Exactly solvable pieces for the spin-1/2 Heisenberg model on the frustrated bilayer Lieb lattice, J = (1, 1, 1, 1)

Spins 1/2 sit on the infinite frustrated bilayer Lieb lattice. Its 2D cell has six sites (A1, A2, B1 to B4), and B1(0,−1) is B1 shifted by (0,−1) cells. Each cell's 19 bonds form four symmetry classes:
class 1, J₁ = 1: A1–B1, A1–B1(0,−1), A1–B4, A1–B4(−1,0), A2–B2, A2–B2(0,−1), A2–B3, A2–B3(−1,0) (in a layer, making separate nets)
class 2, J₂ = 1: A1–A2 (rungs, making dimers)
class 3, J₃ = 1: B1–B2, B3–B4 (rungs, making dimers)
class 4, J₄ = 1: A1–B2, A1–B2(0,−1), A1–B3, A1–B3(−1,0), A2–B1, A2–B1(0,−1), A2–B4, A2–B4(−1,0) (diagonals between the layers, making separate nets)
H = Σ J Sᵢ·Sⱼ counts each bond once, with ħ = 1. Bound the ground-state energy per site, e.

Decimal bounds are rounded outwards (lower ones down, upper ones up). Gaps and percentages come from the printed numbers.

Let cₖ be the mean of ⟨S·S⟩ over class k. The classes have 4/3, 1/6, 1/3 and 4/3 bonds per site, so e = (4/3)c₁ + (1/6)c₂ + (1/3)c₃ + (4/3)c₄. An operator inequality on a small piece, averaged over its symmetry copies, constrains c₁, c₂, c₃ and c₄ in any state. Minimizing e under such constraints gives a lower bound. A piece's sites are numbered as listed, and a sum of spins shares its letter with its quantum number.

Single bonds allow −3/4 ≤ c₁, c₂, c₃, c₄ ≤ 1/4, so e ≥ −19/8, with the optimum c = (−3/4, −3/4, −3/4, −3/4).

Stars.
(a) On the five-arm star {B1, A1, A2, B2, A1(0,1), A2(0,1)}, K = S₂+…+S₆ and T = S₁+K give S₁·K = (1/2)T(T+1) − (1/2)K(K+1) − 3/8, with minimum −7/4 at (K, T) = (5/2, 2) (next −5/4 at (3/2, 1), then −3/4 at (1/2, 0)). Its bonds 1–2, 1–5 (class 1), 1–4 (class 3) and 1–3, 1–6 (class 4) give 2c₁ + c₃ + 2c₄ ≥ −7/4, which the last optimum's −15/4 violates.
(b) On the nine-arm star {A1, A2, B1, B2, B3, B4, B1(0,−1), B2(0,−1), B3(−1,0), B4(−1,0)}, K = S₂+…+S₁₀ and T = S₁+K give S₁·K = (1/2)T(T+1) − (1/2)K(K+1) − 3/8, with minimum −11/4 at (K, T) = (9/2, 4) (next −9/4 at (7/2, 3), then −7/4 at (5/2, 2)). Its bonds 1–3, 1–6, 1–7, 1–10 (class 1), 1–2 (class 2) and 1–4, 1–5, 1–8, 1–9 (class 4) give 4c₁ + c₂ + 4c₄ ≥ −11/4, which the last optimum's −27/4 violates.
By (a) and (b), e = (1/3)(2c₁ + c₃ + 2c₄) + (1/6)(4c₁ + c₂ + 4c₄) ≥ −7/12 − 11/24 = −25/24, now at c = (−1/4, −1/4, −1/2, −3/8).

Simplices.
(c) On the triangle {A1, A2, B2}, T = S₁+S₂+S₃ gives S₁·S₂ + S₁·S₃ + S₂·S₃ = (1/2)T(T+1) − 9/8, with minimum −3/4 at T = 1/2 (next 3/4 at 3/2). Its bonds 2–3 (class 1), 1–2 (class 2) and 1–3 (class 4) give c₁ + c₂ + c₄ ≥ −3/4, which the last optimum's −7/8 violates.
(d) The triangle {A1, B1, B2} has the levels of (c). Its bonds 1–2 (class 1), 2–3 (class 3) and 1–3 (class 4) give c₁ + c₃ + c₄ ≥ −3/4, which the last optimum's −9/8 violates.
The new optimum also rests on a piece of an earlier kind.
(e) On the eight-arm star {A1, B1, B2, B3, B4, B1(0,−1), B2(0,−1), B3(−1,0), B4(−1,0)}, K = S₂+…+S₉ and T = S₁+K give S₁·K = (1/2)T(T+1) − (1/2)K(K+1) − 3/8, with minimum −5/2 at (K, T) = (4, 7/2) (next −2 at (3, 5/2), then −3/2 at (2, 3/2)). Its bonds 1–2, 1–5, 1–6, 1–9 (class 1) and 1–3, 1–4, 1–7, 1–8 (class 4) give 4c₁ + 4c₄ ≥ −5/2, which the last optimum's −5/2 just meets.
By (e), (c) and (d), e = (5/24)(4c₁ + 4c₄) + (1/6)(c₁ + c₂ + c₄) + (1/3)(c₁ + c₃ + c₄) ≥ −25/48 − 1/8 − 1/4 = −43/48, now at c = (−1/4, −1/8, −1/8, −3/8).

Complete multipartite pieces gain nothing, as c = (−1/4, −1/8, −1/8, −3/8) still satisfies all 3 inequalities kept for these pieces, which aren't listed here.

Pieces with weighted inner bonds.
(f) On the 6-site piece {A1, A2, B1, B2, B3, B4}, K = S₁+S₂, L = S₃+S₄+S₅+S₆ and T = K+L give K·L + 3S₁·S₂ = (1/2)T(T+1) − (1/2)L(L+1) + K(K+1) − 9/4, with minimum −9/4 at (K, L, T) = (0, 0, 0), (0, 1, 1), (0, 2, 2) and (1, 2, 1) (next −5/4 at (1, 1, 0)). Its bonds 1–3, 1–6, 2–4, 2–5 (class 1), 1–2 (class 2) and 1–4, 1–5, 2–3, 2–6 (class 4), counted with their weights, give 4c₁ + 3c₂ + 4c₄ ≥ −9/4, which the last optimum's −23/8 violates.
(g) On the four-triangle windmill {A1, B1, B2, B3, B4, B1(0,−1), B2(0,−1), B3(−1,0), B4(−1,0)}, K = S₂+S₃, L = S₄+S₅, M = S₆+S₇, N = S₈+S₉, P = K+L+M+N and T = S₁+P give 2S₁·P + S₈·S₉ + S₆·S₇ + S₄·S₅ + S₂·S₃ = T(T+1) − P(P+1) + (1/2)N(N+1) + (1/2)M(M+1) + (1/2)L(L+1) + (1/2)K(K+1) − 15/4, with minimum −4 at (K, L, M, N, P, T) = (0, 0, 0, 1, 1, 1/2), (0, 0, 1, 1, 2, 3/2), (0, 1, 1, 1, 3, 5/2) and (1, 1, 1, 1, 4, 7/2) (next −3), up to swapping like groups of sites. Its four class-1, four class-3 and four class-4 bonds, counted with their weights, give 8c₁ + 4c₃ + 8c₄ ≥ −4, which the last optimum's −11/2 violates.
By (e), (f) and (g), e = (1/9)(4c₁ + 4c₄) + (1/18)(4c₁ + 3c₂ + 4c₄) + (1/12)(8c₁ + 4c₃ + 8c₄) ≥ −5/18 − 1/8 − 1/3 = −53/72, now at c = (−13/48, 1/12, 1/4, −17/48).

Trial states give upper bounds.
Put B1, B2, B3 and B4 down and A1 and A2 up in every cell. Then 8 of 8, 0 of 1, 0 of 2 and 8 of 8 bonds are antiparallel, so c = (−1/4, 1/4, 1/4, −1/4) and e ≤ −13/24 < −0.5416.
On each antiparallel bond, with i up and j down, now apply exp(−2iθ SˣᵢSʸⱼ), and write s = sin θ, u = cos θ. These gates commute, and a partner of spin S shortens a site's mean spin by u^(2S). Summing 2S over a site's partners gives m = 8 (A1, A2) and 4 (B1, B2, B3, B4). With g = uᵐ⁻¹, a gated bond's ⟨S·S⟩ is multiplied by gᵢgⱼ + s(gᵢ + gⱼ), and any other's by u^(2S) for each partner that its ends don't share:
  c₁ = −(1/4)u¹⁰ − (1/4)su³ − (1/4)su⁷
  c₂ = 1/4
  c₃ = 1/4
  c₄ = −(1/4)u¹⁰ − (1/4)su³ − (1/4)su⁷
At s = 0.18, c ≈ (−0.29497, 0.25, 0.25, −0.29497) and e ≤ −0.6615.

Each row keeps the pieces above it, except in the last column. Gaps run from the exact fractions above to the −0.6615 of the gated state, relative to its magnitude.
pieces added | inequalities kept for these pieces (the strongest for each left side) | e ≥ | gap | e ≥ from these and single bonds
single bonds | 8 | −2.3750 | 259% | −2.3750
stars | 27 | −1.0417 | 57% | −1.0417
simplices | 3 | −0.8959 | 35% | −1.2084
complete multipartite pieces | 3 | −0.8959 | 35% | −1.1875
pieces with weighted inner bonds | 163 | −0.7362 | 11% | −0.7362
The last column also rests on:
  c₂ + c₃ + 2c₄ ≥ −2, from equal weights on the square {A1, B1, A2, B2} (opposite corners first)
  2c₁ + c₂ + c₃ ≥ −2, from equal weights on the square {A1, B2, A2, B1} (opposite corners first)
  8c₁ + 8c₄ ≥ −5, from equal weights on the complete bipartite graph of 2 + 8 sites {A1, A2, B1, B2, B3, B4, B1(0,−1), B2(0,−1), B3(−1,0), B4(−1,0)}
  for simplices, e = (5/6)(−c₂) + (c₁ + c₂ + c₄) + (1/3)(c₁ + c₃ + c₄) ≥ −5/24 − 3/4 − 1/4 = −29/24
  for complete multipartite pieces, e = (1/6)c₃ + (1/12)(c₂ + c₃ + 2c₄) + (1/12)(2c₁ + c₂ + c₃) + (7/48)(8c₁ + 8c₄) ≥ −1/8 − 1/6 − 1/6 − 35/48 = −19/16
  for pieces with weighted inner bonds, e = (2/9)(−c₃) + (1/18)(4c₁ + 3c₂ + 4c₄) + (5/36)(8c₁ + 4c₃ + 8c₄) ≥ −1/18 − 1/8 − 5/9 = −53/72
Of the inequalities kept in all rows together, 186 aren't printed above, as no bound in the table needs them.

So −0.7362 ≤ e ≤ −0.6615. The gated state leaves slack 0.1402 in (e), 0.6402 in (f) and 0.2805 in (g). Multiplied by 1/9, 1/18 and 1/12, that is 21%, 48% and 31% of the gap of 0.0747. With e ≤ −0.6615, single bonds and the lettered inequalities force c₂ ≥ −0.141; c₃ ≥ −0.086.

Varying J₃ alone also uses:
  4c₁ + 3c₃ + 4c₄ ≥ −9/4, from weights 3 (1–2) and 1 (1–3, 1–4, 1–5, 1–6, 2–3, 2–4, 2–5, 2–6) on the 6-site piece {B1, B2, A1, A2, A1(0,1), A2(0,1)}
The bound is then a broken line:
J₃ | optimal c | e ≥
0 to 5/3 | (−13/48, 1/12, 1/4, −17/48) | −59/72 + (1/12)J₃
5/3 to 2 | (−1/16, −1/4, −1/4, −5/16) | −13/24 − (1/12)J₃